Gap between bands −2 and −1 in the continuum model of graphene twisted by 1°

Write wave vectors in the basis of two unit moiré reciprocal vectors, the second 60° anticlockwise of the first, so that G has integer entries and K = (1/3, 1/3). In one valley and in meV, layer 1 has 300 σ·p with p = k + G + K, and layer 2 has 300 σ·p with p = k + G − K. Tunnelling from 2 to 1 is T = Σ (40 + 120 σ·n) exp(iq·r), over q = (−1/3, −1/3), (2/3, −1/3), (−1/3, 2/3), where n is q's direction turned anticlockwise by 90°. Number the bands in order as …, −1, 1, …, continuing from the bare cones. Bound Δ = min E₋₁(k) − max E₋₂(k).

Bounds, including those on ‖W‖ and |k| below, are rounded outwards (lower ones down, upper ones up). Percentages and bounds on Δ come from the printed numbers.

T is 40 times one sum of three phases on its diagonal, and 120 times two others off it, and the three sums' squared sizes add up to 9. So W, which is all of H but the kinetic term, has ‖W‖ ≤ 3√(40² + 120²) ≤ 380.

H has no lowest level, so a truncated matrix A gives no bound by itself. In the window |E| < 140, and for |k| ≤ 0.578, an omitted wave keeps a margin d = 300(|G ± K| − 0.578) − 380 − 140. If every d is positive, the omitted block of H − E has an inverse between ±1/d, even while W is being switched on. So by the Schur complement, with N states kept, bands −2 and −1 lie between levels N/2 − 1 and N/2 of A − R and the same levels of A + R, where R = Σ W|p⟩⟨p|W/d over the omitted states. A bound counts only if it falls inside the window. Where a coarse search puts the edges:

states | least d | E₋₂ at (0, 1/12), in A | certified | E₋₁ at Γ, in A | certified
24 | 300(√(7/3) − 0.578) − 520 ≈ −235 | −66.18 | no bound | −22.55 | no bound
48 | 300(√(13/3) − 0.578) − 520 ≈ −69 | −64.79 | no bound | −22.31 | no bound
108 | 300(√(25/3) − 0.578) − 520 ≈ 173 | −64.910 | [−64.922, −64.897] | −22.019 | [−22.033, −22.005]

In A, E₋₂ is too low with 24 states and too high with 48 states, and E₋₁ is too low with 24 or 48 states. Threefold rotations leave 1/3 of the zone, a polygon with corners Γ = (0, 0), M′ = (1/2, −1/2), M = (0, 1/2), K′ = (2/3, −1/3) and K = (1/3, 1/3).

k | bare cones | E₋₂ | E₋₁
Γ | −173, −173 | [−67.4, −67.2] | [−22.1, −22.0]
M′ | −87, −87 | [−109.8, −109.4] | [−7.6, −7.5]
K | −173, 0 | [−113.5, −112.9] | [−0.3, 0.1]
K′ | −173, 0 | [−113.5, −112.9] | [−0.3, 0.1]

A is affine in k. On a triangle, the top Ritz value of A + R in the centre's states up to band −2 is convex, and so greatest at a corner. Six triangles give E₋₂ ≤ −41.0:

corners | top Ritz value there
Γ, M, (1/6, 1/6) | −41.0, −101.7, −79.5
Γ, (1/3, −1/6), K | −42.4, −71.2, −98.0
Γ, M′, (1/3, −1/6) | −41.0, −101.7, −79.5
(1/6, 1/6), M, K | −78.3, −104.9, −108.9
(1/3, −1/6), M′, K′ | −78.3, −104.9, −108.9
(1/3, −1/6), K′, K | −77.4, −101.9, −89.5

For E₋₁, add to A − R a large multiple of the projector on the centre's states up to band −2. By its rank, the least eigenvalue is still at most the level that bounds E₋₁. That is concave, and so least at a corner. Six triangles give E₋₁ ≥ −43.0:

corners | least eigenvalue there
Γ, M, (1/6, 1/6) | −38.6, −20.5, −14.3
Γ, (1/3, −1/6), K | −43.0, −19.3, −25.3
Γ, M′, (1/3, −1/6) | −38.6, −20.5, −14.3
(1/6, 1/6), M, K | −15.3, −15.6, −5.8
(1/3, −1/6), M′, K′ | −15.3, −15.6, −5.8
(1/3, −1/6), K′, K | −16.9, −15.1, −28.4

Conversely, E₋₂ ≥ −64.921 at (5/64, −5/64), found by the bisection below, and E₋₁ ≤ −22.005 at Γ, so Δ ≤ 42.916. The slack is the distance to that, as a share of its size. Now bisect the worst cell repeatedly, each half keeping its parent's bound if that is better.

triangles | max E₋₂ ≤ | min E₋₁ ≥ | Δ ≥ | slack | time
6 + 6 | −41.0 | −43.0 | −2.0 | 105% | 0.2 s
24 + 24 | −64.4 | −23.2 | 41.2 | 4.0% | 1.1 s
100 + 100 | −64.877 | −22.033 | 42.844 | 0.17% | 4.7 s

So 42.844 ≤ Δ ≤ 42.916 meV. Discarding the cells whose bounds rule them out puts the maximum within 0.047 of (5/64, −5/64) and the minimum within 0.037 of Γ, up to symmetry.